Casimir bounds for Ni₁₄ as a 14-site fragment of the square lattice

All 14 sites are Ni²⁺ (s = 1). H = Σ J Sᵢ·Sⱼ over 20 bonds (model values, cm⁻¹):
J = 10 on 1–2, 1–5, 2–3, 2–6, 3–7, 4–5, 4–8, 5–6, 5–9, 6–7, 6–10, 7–11, 8–9, 8–12, 9–10, 9–13, 10–11, 10–14, 12–13, 13–14
Bound E₀, the lowest of its 4,782,969 energies, by splitting H into solvable pieces.

Bounds are rounded outwards (lower ones down, upper ones up). Gaps, the slack and its shares come from the printed numbers.

If H is a sum of pieces, E₀ is at least the sum of their lowest eigenvalues. S(A) sums the spins on the sites A, so S(A)² = Σ s(s+1) + 2Σ Sᵢ·Sⱼ. Two such spins of sizes a and b, coupled to c (written a ⊗ b → c), have S(A)·S(B) = [c(c+1) − a(a+1) − b(b+1)]/2. Images are under the 4 symmetries generated by (1 4)(2 8)(3 12)(6 9)(7 13)(11 14) and (1 11)(2 7)(4 14)(5 10)(8 13).

Minimizing each bond, E₀ ≥ −20×10×1×(1 + 1) = −400. That would need S₅·S(1,4,6,9) = −4×2 = −8, below its minimum −5.

A star is a site with some of its neighbours. A linear program shares the couplings among stars:
  10 S₅·S(1,4,6,9) ≥ −10×1×(4 + 1) = −50; likewise S₁₀·S(6,9,11,14)
  10 S₂·S(1,3,6) ≥ −10×1×(3 + 1) = −40; likewise S₇·S(3,6,11), S₈·S(4,9,12) and S₁₃·S(9,12,14)
So E₀ ≥ −2×50 − 4×40 = −260. Bicliques such as S(1,6)·S(2,5) gain nothing.

Any state's mean energy bounds E₀ from above. A collinear state with 2, 5, 7, 8, 10, 13 down satisfies every bond and gives −20×10 = −200. In a coupled state Sᵢ acts as gᵢS(A) (projection theorem), with g = 1 at first. Joining A to B adds the energy K times the product S(A)·S(B), where K = Σ J gᵢgⱼ over the bonds between them:
  Align S(1,3,6) to 3: g = 1/3.
  Align S(4,9,12) to 3: g = 1/3.
  Align S(5,10) to 2: g = 1/2.
  S(4,9,12) with S₈, 3 ⊗ 1 → 2: product (6 − 12 − 2)/2 = −4, K = 3×10×(1/3) = 10, energy −40; g scales by (12 − 4)/6 = 4/3 and −1/3.
  S(1,3,6) with S₂, 3 ⊗ 1 → 2: product (6 − 12 − 2)/2 = −4, K = 3×10×(1/3) = 10, energy −40; g scales by (12 − 4)/6 = 4/3 and −1/3.
  S(1,2,3,6) with S₁₁, 2 ⊗ 1 → 3: product (12 − 6 − 2)/2 = 2, K = 0, energy 0; g scales by (6 + 2)/12 = 2/3 and 1/3.
  S(4,8,9,12) with S₁₄, 2 ⊗ 1 → 3: product (12 − 6 − 2)/2 = 2, K = 0, energy 0; g scales by (6 + 2)/12 = 2/3 and 1/3.
  S(1,2,3,6,11) with S₇, 3 ⊗ 1 → 2: product (6 − 12 − 2)/2 = −4, K = 2×10×(8/27) + 10×(1/3) = 250/27, energy −1000/27; g scales by (12 − 4)/6 = 4/3 and −1/3.
  S(4,8,9,12,14) with S₁₃, 3 ⊗ 1 → 2: product (6 − 12 − 2)/2 = −4, K = 2×10×(8/27) + 10×(1/3) = 250/27, energy −1000/27; g scales by (12 − 4)/6 = 4/3 and −1/3.
  S(1,2,3,6,7,11) with S(4,8,9,12,13,14), 2 ⊗ 2 → 4: product (20 − 6 − 6)/2 = 4, K = 0, energy 0; g scales by 1/2 and 1/2.
  S(1,2,3,4,6,7,8,9,11,12,13,14) with S(5,10), 4 ⊗ 2 → 2: product (6 − 20 − 6)/2 = −10, K = 6×10×(16/81)×(1/2) + 2×10×(2/9)×(1/2) = 220/27, energy −2200/27.
So E₀ ≤ −2×40 − 2×1000/27 − 2200/27 = −2120/9, with S = 2.

method | certified E₀ | relative gap to −249.20
20 bonds | ≥ −400.00 | 61%
+ 66 stars | ≥ −260.00 | 4.3%
+ 7 bicliques | ≥ −260.00 | 4.3%
+ mixtures of S(A)², S(B)², S(A)·S(B) on pairs, ≤ 6 connected sites, stars or bicliques (0.3 s) | ≥ −260.00 | 4.3%
SDP, ⟨O†O⟩ ≥ 0 for O linear in the spins (29 moments, <0.1 s) | ≥ −400.01 | 61%
SDP, O quadratic (1137 moments, 2 s) | ≥ −250.85 | 0.66%
collinear | ≤ −200.00 | 20%
coupled | ≤ −235.55 | 5.5%
matrix-product state (80 multiplets kept, S = 2, 1 s) | ≤ −249.20 | 0

Uncertified ⟨Sᵢ·Sⱼ⟩, averaged over images, in the matrix-product state (coupled state in brackets): −1.338 (−1.333) on 1–2, −1.250 (−1.049) on 1–5, −1.333 (−1.259) on 2–3, −1.185 (−1.259) on 2–6, −1.123 (−0.988) on 5–6. The last split's slack, −249.2 + 260 = 10.8, divides among its pieces by how far their means in that state (from unrounded correlations) exceed their minima:
piece | mean | minimum | share with images
10 S₂·S(1,3,6) | −38.56 | −40 | 53%
10 S₅·S(1,4,6,9) | −47.47 | −50 | 47%